(A + E)⊗e pseudo-Jahn–Teller model with a state-dependent frequency and anharmonicity: lowest level of a sector

A level |s⟩ (σz = −1) and two degenerate levels |i⟩ (σz = +1) are mixed by two degenerate vibrations aᵢ. Their number of quanta, N = Σaᵢ†aᵢ, has no cut-off, and in units of one quantum
H = N + 0.25σz − 0.25σzN + 0.5N(N − 1) + 0.8Σᵢ(|s⟩⟨i| + |i⟩⟨s|)(aᵢ + aᵢ†).
Enclose the lowest energy E among the states that H connects to |s⟩ with no quanta.

Bounds are rounded outwards (lower ones down, upper ones up). Gaps, misses and percentage errors come from the printed numbers.

Rotations and reflections leave one state for each N: (Σaᵢ†²)ʲ on the starting state for N = 2j, and Σaᵢ†|i⟩⟨s| on that for N = 2j+1. Raising an |s⟩ state gives Σaᵢaᵢ† = N + 2 as the squared norm, and lowering it gives N. In this chain d(n) = ⟨n|H|n⟩ and β(n) = ⟨n−1|H|n⟩², counting sites from 0.
d(2j) = 2j − 0.25 + 0.25(2j) + 0.5(2j)(2j−1) = 2j² + 1.5j − 0.25, β(2j) = 0.64(2j).
d(2j+1) = (2j+1) + 0.25 − 0.25(2j+1) + 0.5(2j+1)(2j) = 2j² + 2.5j + 1, β(2j+1) = 0.64(2j+2).
Thus d = −0.25, 1, 3.25, 5.5, 10.75, 14, 22.25, 26.5, … and β = 0, 1.28, 1.28, 2.56, 2.56, 3.84, 3.84, 5.12, ….

For any weight q > 0, a link can lower the energy by at most qψ(n)² + (β/q)ψ(n−1)², by a completed square. So H ≥ diag R, with R(n) = d(n) − q(n) − β(n+1)/q(n+1) and q(0) = 0. The weights q(2j) = 1.6(2j) and q(2j+1) = 0.8(2j+2) give
R(2j) = 2j² + 1.5j − 0.25 − 1.6(2j) − 0.8 = 2j² − 1.7j − 1.05,
R(2j+1) = 2j² + 2.5j + 1 − 0.8(2j+2) − 0.4 = 2j² + 0.9j − 1.
So R = −1.05, −1, −0.75, 1.9, 3.55, … and E ≥ R(0) = −1.05.

Now keep sites 0 to 4 exact. For the tail, q(2j) = 2.5(2j) and q(2j+1) = 1.25(2j+2) give
R(2j) = 2j² + 1.5j − 0.25 − 2.5(2j) − 0.512 = 2j² − 3.5j − 0.762,
R(2j+1) = 2j² + 2.5j + 1 − 1.25(2j+2) − 0.256 = 2j² − 1.756.
Beyond site 4, R(n) ≥ R(5) = 6.244 ≥ x = −1.013, so there the pivots of H − x, eliminated inwards by p(n) = d(n) − x − β(n+1)/p(n+1), are at least q(n). From q(5) = 7.5, rounding down:
p(4): 11.763 − 3.84/7.5 → 11.251
p(3): 6.513 − 2.56/11.251 → 6.285
p(2): 4.263 − 2.56/6.285 → 3.855
p(1): 2.013 − 1.28/3.855 → 1.68
p(0): 0.763 − 1.28/1.68 → 0.001
All are positive, so E ≥ −1.013. The state ψ = (20, −13, 4, −1) has Σψ² = 586 and Σdψ² = −100 + 169 + 52 + 5.5 = 126.5, and the links subtract 2(260√1.28 + 52√1.28 + 4√2.56) ≥ 718.77, so ⟨H⟩ ≤ (126.5 − 718.77)/586 ≤ −1.01.

The coupling lowers the level by S = d(0) − E ≈ 0.762. Each row is a separate certificate, whose pivots keep more digits than the worked ones.
last site kept | lower (pivots) | upper (chain cut there) | gap/S | time
1 | −2.27 (tail) | −0.91 | 1.8 | 4 ms
2 | −1.015 | −1.002 | 0.017 | 3 ms
3 | −1.01201 | −1.01158 | 5.6e-4 | 4 ms
4 | −1.011957 | −1.011939 | 2.4e-5 | 4 ms
5 | −1.01194817 | −1.01194802 | 2.0e-7 | 4 ms
6 | −1.0119481162 | −1.0119481140 | 2.9e-9 | 4 ms
(tail): set by the least R further out.

The bound −1.05 misses by 5.0% of S, of which 74% is ⟨R⟩ − R(0) and 26% the dropped squares. Uncertified, ⟨N⟩ ≈ 0.361 and ⟨σz⟩ ≈ −0.390.

Second-order perturbation theory about site 0 gives −0.25 − 1.28/1.25 ≈ −1.274, which is too low by 34% of S. Fourth order adds (1.28/1.25²)(1.28/1.25 − 1.28/3.5) ≈ 0.539, and the sum, −0.735, is too high by 36% of S.

With the couplings scaled by λ, new round weights, and the miss and S taken from each row's upper bound:
λ | bound from the least R | E | its miss/S
0.25 | −0.312500 | [−0.312044, −0.312043] | 0.74%
0.5 | −0.5000 | [−0.4800, −0.4799] | 8.7%
1.5 | −1.850 | [−1.697, −1.696] | 11%
2 | −2.798 | [−2.484, −2.483] | 14%
3 | −4.880 | [−4.303, −4.302] | 14%